The order of the low levels of BH⁴⁺ at R = 2 bohr

Two electrons move in the continuum around fixed nuclei: B and H are a distance R apart, where R = 2. In atomic units Ĥ = h₁ + h₂ + 1/r₁₂, with h = −∇²/2 − 5/r_B − 1/r_H. Energies omit the nuclear repulsion, 5/2 = 2.5. The point group is C∞v, of whose rotations about the z axis only multiples of 45° are used to sort the states. Levels are numbered 1¹Σ⁺, 2¹Σ⁺, … in each sector. How much of their order can be proved?

Bounds are rounded outwards (lower ones down, upper ones up). Gaps come from the printed numbers.

The states of h below −0.9 are counted by the eigenvalues above 1 of its Birman–Schwinger kernel. Expanding that in 1300 Sturmians, with a bound on the rest, shows that eigenvalue number 31 is at most 0.937, so there are only 30: 10×σ + 6×π + 3×δ + φ. Gaussian orbitals |i⟩ approximate those, and 6×σ + 3×π + δ more allow for correlation. Bounds on their residuals prove h ≥ Σ eᵢ|i⟩⟨i| − 0.9(1 − P), where P projects on all 44. These are the main ones used below, with their radius about the centre of charge, their mean inverse distance from each kind of centre (which shows where they sit) and their e:

orbital | √⟨r²⟩ | ⟨1/r_B⟩ | ⟨1/r_H⟩ | e
1σ | 0.479 | 5.00 | 0.50 | −13.004
2σ | 1.09 | 1.18 | 0.79 | −3.845
1π | 1.12 | 1.26 | 0.48 | −3.601
3σ | 1.39 | 1.27 | 0.38 | −3.505
4σ | 1.9 | 0.68 | 1.26 | −2.399
2π | 2.1 | 0.60 | 0.58 | −1.922
5σ | 2.4 | 0.57 | 0.44 | −1.803
1δ | 2.1 | 0.58 | 0.40 | −1.777
3π | 2.6 | 0.58 | 0.32 | −1.705
6σ | 2.9 | 0.58 | 0.27 | −1.652

Without repulsion a configuration has its bare energy, the sum of its e. A state with an electron outside P is only known to lie above −13.004 − 0.9 = −13.904, a ceiling on every bound from these orbitals. Bazley's projection restores part of the repulsion: by Cauchy–Schwarz, 1/r₁₂ is at least the operator that is (Q r₁₂ Q)⁻¹ on a set Q of configurations and 0 elsewhere, so that replacement lowers every level. Here Q holds all 1936 products, and the true Ĥ in the same space gives upper bounds (27 s). Each gap is relative to the level's distance below the one-electron ion at −13.000.

level | leading configuration (uncertified) | its bare energy | lower | upper | gap
1¹Σ⁺ | (1σ)² 98% | −13.004 − 13.004 = −26.008 | −23.221 | −23.023 | 2.0%
1³Σ⁺ | 1σ 2σ 93% | −13.004 − 3.845 = −16.849 | −15.936 | −15.926 | 0.34%
2¹Σ⁺ | 1σ 2σ 91% | −13.004 − 3.845 = −16.849 | −15.846 | −15.820 | 0.92%
1³Π | 1σ 1π 96% | −13.004 − 3.601 = −16.605 | −15.552 | −15.538 | 0.55%
2³Σ⁺ | 1σ 3σ 94% | −13.004 − 3.505 = −16.509 | −15.536 | −15.523 | 0.52%
1¹Π | 1σ 1π 93% | −13.004 − 3.601 = −16.605 | −15.467 | −15.438 | 1.2%
3¹Σ⁺ | 1σ 3σ 92% | −13.004 − 3.505 = −16.509 | −15.426 | −15.392 | 1.4%
3³Σ⁺ | 1σ 4σ 93% | −13.004 − 2.399 = −15.403 | −14.791 | −14.772 | 1.1%
4¹Σ⁺ | 1σ 4σ 88% | −13.004 − 2.399 = −15.403 | −14.746 | −14.716 | 1.7%
2³Π | 1σ 2π 93% | −13.004 − 1.922 = −14.926 | −14.390 | −14.372 | 1.3%
2¹Π | 1σ 2π 91% | −13.004 − 1.922 = −14.926 | −14.379 | −14.358 | 1.5%
4³Σ⁺ | 1σ 5σ 91% | −13.004 − 1.803 = −14.807 | −14.323 | −14.308 | 1.1%
5¹Σ⁺ | 1σ 5σ 88% | −13.004 − 1.803 = −14.807 | −14.307 | −14.287 | 1.6%
1³Δ | 1σ 1δ 93% | −13.004 − 1.777 = −14.781 | −14.254 | −14.236 | 1.5%
1¹Δ | 1σ 1δ 93% | −13.004 − 1.777 = −14.781 | −14.254 | −14.235 | 1.5%
3³Π | 1σ 3π 90% | −13.004 − 1.705 = −14.709 | −14.204 | −14.189 | 1.3%
3¹Π | 1σ 3π 85% | −13.004 − 1.705 = −14.709 | −14.185 | −14.165 | 1.7%
5³Σ⁺ | 1σ 6σ 88% | −13.004 − 1.652 = −14.656 | −14.177 | −14.162 | 1.3%

The same calculation puts every other level at −14.149 or above, so exactly 5·1 + 4·2 + 5·3 + 4·6 = 52 states lie lower, counting each level's spin and spatial degeneracy. The proved order is 1¹Σ⁺ < 1³Σ⁺ < 2¹Σ⁺ < 1³Π < 2³Σ⁺ < 1¹Π < 3¹Σ⁺ < 3³Σ⁺ < 4¹Σ⁺ < {2³Π, 2¹Π} < 4³Σ⁺ < 5¹Σ⁺ < {1³Δ, 1¹Δ} < 3³Π < {3¹Π, 5³Σ⁺}, with overlapping enclosures in braces. Repulsion puts 2³Σ⁺ below 1¹Π, although 1σ 3σ starts 0.096 above 1σ 1π.

Separate Temple–Lehmann bounds with correlated Gaussians narrow 1¹Σ⁺ to [−23.031637, −23.031621], 1³Σ⁺ to [−15.92763, −15.927103], 2¹Σ⁺ to [−15.82214, −15.82178], 1³Π to [−15.54133, −15.54030], 2³Σ⁺ to [−15.52567, −15.52489], 1¹Π to [−15.44237, −15.44136], 3¹Σ⁺ to [−15.39613, −15.39557] and 3³Σ⁺ to [−14.7821, −14.7780].

Where one configuration makes up at least half of both a triplet and a singlet of the same symmetry, the best of these enclosures test Hund's rule. The means are those of the pure configuration in each spin:

configuration | levels | ⟨r₁₂⟩ | ⟨1/r₁₂⟩ | singlet − triplet | lower level
1σ 2σ | 1³Σ⁺, 2¹Σ⁺ | 1.21, 1.17 | 1.00, 1.17 | [0.104963, 0.10585] | triplet
1σ 1π | 1³Π, 1¹Π | 1.07, 1.01 | 1.14, 1.31 | [0.09793, 0.09997] | triplet
1σ 3σ | 2³Σ⁺, 3¹Σ⁺ | 1.17, 1.13 | 1.03, 1.23 | [0.12876, 0.13010] | triplet
1σ 4σ | 3³Σ⁺, 4¹Σ⁺ | 2.02, 2.01 | 0.625, 0.681 | [0.0320, 0.0661] | triplet
1σ 2π | 2³Π, 2¹Π | 2.07, 2.07 | 0.583, 0.601 | [−0.007, 0.032] | undecided
1σ 5σ | 4³Σ⁺, 5¹Σ⁺ | 2.30, 2.30 | 0.534, 0.562 | [0.001, 0.036] | triplet
1σ 1δ | 1³Δ, 1¹Δ | 2.01, 2.01 | 0.583, 0.586 | [−0.018, 0.019] | undecided
1σ 3π | 3³Π, 3¹Π | 2.31, 2.30 | 0.552, 0.588 | [0.004, 0.039] | triplet